Bounds on Li₂He⁶⁺ (equilateral triangle, R = 0.6 bohr) carried over from other molecules

Two electrons move in the continuum around fixed nuclei: Li(1), Li(2) and He form an equilateral triangle of side R, where R = 0.6. In atomic units Ĥ = h₁ + h₂ + 1/r₁₂, with h = −∇²/2 − 3/r_Li(1) − 3/r_Li(2) − 2/r_He. Energies omit the nuclear repulsion, 2·6/0.6 + 9/0.6 = 35. The point group is C2v, with Li(1) at (0, 0.30, −0.13), Li(2) at (0, −0.30, −0.13) and He at (0, 0, 0.39). How well do certified results for other charges and sizes bound the energy E of its lowest singlet and triplet, with no new integral?

Bounds are rounded outwards (lower ones down, upper ones up), with L/κ and its weighted sum rounded down. Percentages come from the printed numbers.

Let another molecule have the certified lower bound L, and fit on some of these centres when enlarged κ times. Scaling gives κT − ΣZ/r + 1/r₁₂ ≥ L/κ with its charges Z, where T is the kinetic energy. Averaging over equivalent placings shares those charges out. From a library of solved molecules of comparable charge and size, a linear program picks some, with weights w that use no more repulsion than Ĥ has (Σw ≤ 1), and leave a share t = 1 − Σwκ ≥ 0 of T. If charges totalling z are still missing, they and tT are bounded like a hydrogenic atom, which costs z²/t for singlets and 5z²/(8t) for triplets. Then E is at least Σ wL/κ less that cost. Each row names a molecule, its charges and the centres that it is put on, and κ is the first two centres' distance here over that in the molecule (rounded up if irrational).

singlets of diatomics | L | κ | Z at Li(1) | Z at He | L/κ | w
Li₂⁴⁺ (3, 3) on Li(1), Li(2) | −16.541 | 0.6/0.8 = 0.75 | 3 | 0 | −22.055 | 16/27
B₂⁸⁺ (5, 5) on Li(1), He | −51.931 | 0.6/0.4 = 1.5 | 2.5 | 5 | −34.621 | 2/9
C₂¹⁰⁺ (6, 6) on Li(1), Li(2) | −62.516 | 0.6/0.5 = 1.2 | 6 | 0 | −52.097 | 1/27
C₂¹⁰⁺ (6, 6) on Li(1), He | −62.516 | 0.6/0.5 = 1.2 | 3 | 6 | −52.097 | 4/27
weighted sum |  | 1 | 3 | 2 | −30.4108 | 1

No charge is missing, so E ≥ −30.4108.

singlets of up to three centres | L | κ | Z at Li(1) | Z at He | L/κ | w
He₂H³⁺ (2, 2, 1) on Li(1), Li(2), He | −11.020 | 0.6/0.8 = 0.75 | 2 | 1 | −14.694 | 6/13
Li₂H⁵⁺ (3, 3, 1) on Li(1), Li(2), He | −22.356 | 0.6/0.6 = 1 | 3 | 1 | −22.356 | 1/13
Be₂Li⁹⁺ (4, 4, 3) on Li(1), Li(2), He | −46.557 | 0.6/0.5 = 1.2 | 4 | 3 | −38.798 | 5/13
Be₃¹⁰⁺ (4, 4, 4) on Li(1), Li(2), He | −59.800 | 0.6/0.4 = 1.5 | 4 | 4 | −39.867 | 1/13
weighted sum |  | 1 | 3 | 2 | −26.4906 | 1

No charge is missing, so E ≥ −26.4906. From above, the library's best singlet trial function for this shape, that of Be₂Li⁹⁺ (4, 4, 3) on Li(1), Li(2), He, with κ = 1.2, has T ≤ 18.952, 1/r₁₂ ≤ 2.538 and Σ1/r ≥ 6.512 at Li(1)/Li(2) and 5.315 at He, so E ≤ 18.952/1.2² + (2.538 − 6·6.512 − 2·5.315)/1.2 ≤ −26.142.

triplets of diatomics | L | κ | Z at Li(1) | Z at He | L/κ | w
Li₂⁴⁺ (3, 3) on Li(1), Li(2) | −14.232 | 0.6/0.8 = 0.75 | 3 | 0 | −18.976 | 0.4
BBe⁷⁺ (5, 4) on Li(1), He | −32.201 | 0.6/0.6 = 1 | 2.5 | 4 | −32.201 | 0.4
B₂⁸⁺ (5, 5) on Li(1), Li(2) | −42.280 | 0.6/0.4 = 1.5 | 5 | 0 | −28.187 | 0.12
B₂⁸⁺ (5, 5) on Li(1), He | −42.280 | 0.6/0.4 = 1.5 | 2.5 | 5 | −28.187 | 0.08
weighted sum |  | 1 | 3 | 2 | −26.1082 | 1

No charge is missing, so E ≥ −26.1082.

triplets of up to three centres | L | κ | Z at Li(1) | Z at He | L/κ | w
He₃⁴⁺ (2, 2, 2) on Li(1), Li(2), He | −11.482 | 0.6/0.8 = 0.75 | 2 | 2 | −15.310 | 6/19
Li₂H⁵⁺ (3, 3, 1) on Li(1), Li(2), He | −18.163 | 0.6/0.6 = 1 | 3 | 1 | −18.163 | 7/19
Be₂Li⁹⁺ (4, 4, 3) on Li(1), Li(2), He | −38.860 | 0.6/0.5 = 1.2 | 4 | 3 | −32.384 | 5/19
Be₃¹⁰⁺ (4, 4, 4) on Li(1), Li(2), He | −47.808 | 0.6/0.4 = 1.5 | 4 | 4 | −31.872 | 1/19
weighted sum |  | 1 | 3 | 2 | −21.7260 | 1

No charge is missing, so E ≥ −21.7260. From above, the library's best triplet trial function for this shape, that of Li₂H⁵⁺ (3, 3, 1) on Li(1), Li(2), He, with κ = 1, has T ≤ 13.058, 1/r₁₂ ≤ 1.241 and Σ1/r ≥ 4.872 at Li(1)/Li(2) and 3.222 at He, so E ≤ 13.058 + (1.241 − 6·4.872 − 2·3.222) ≤ −21.377.

Solving this system directly shows the losses. In brackets is each bound's distance from the direct upper bound, relative to the ionization energy (the ion's ground energy, from a separate trial function, less this level's upper bound: −14.177 + 26.283 = 12.106 for ¹A₁, −14.177 + 21.529 = 7.352 for ³B₂):

spin | direct enclosure | direct, without electron repulsion | carried lower bounds | carried upper bound
singlet | [−26.2833562, −26.2833416] | −28.360 (17%) | −30.4108 (34%), −26.4906 (1.7%) | −26.142 (1.2%)
triplet | [−21.5300515, −21.5299972] | −22.853 (18%) | −26.1082 (62%), −21.7260 (2.7%) | −21.377 (2.1%)

The carried bounds alone put the triplet at least 4.4160 above the singlet.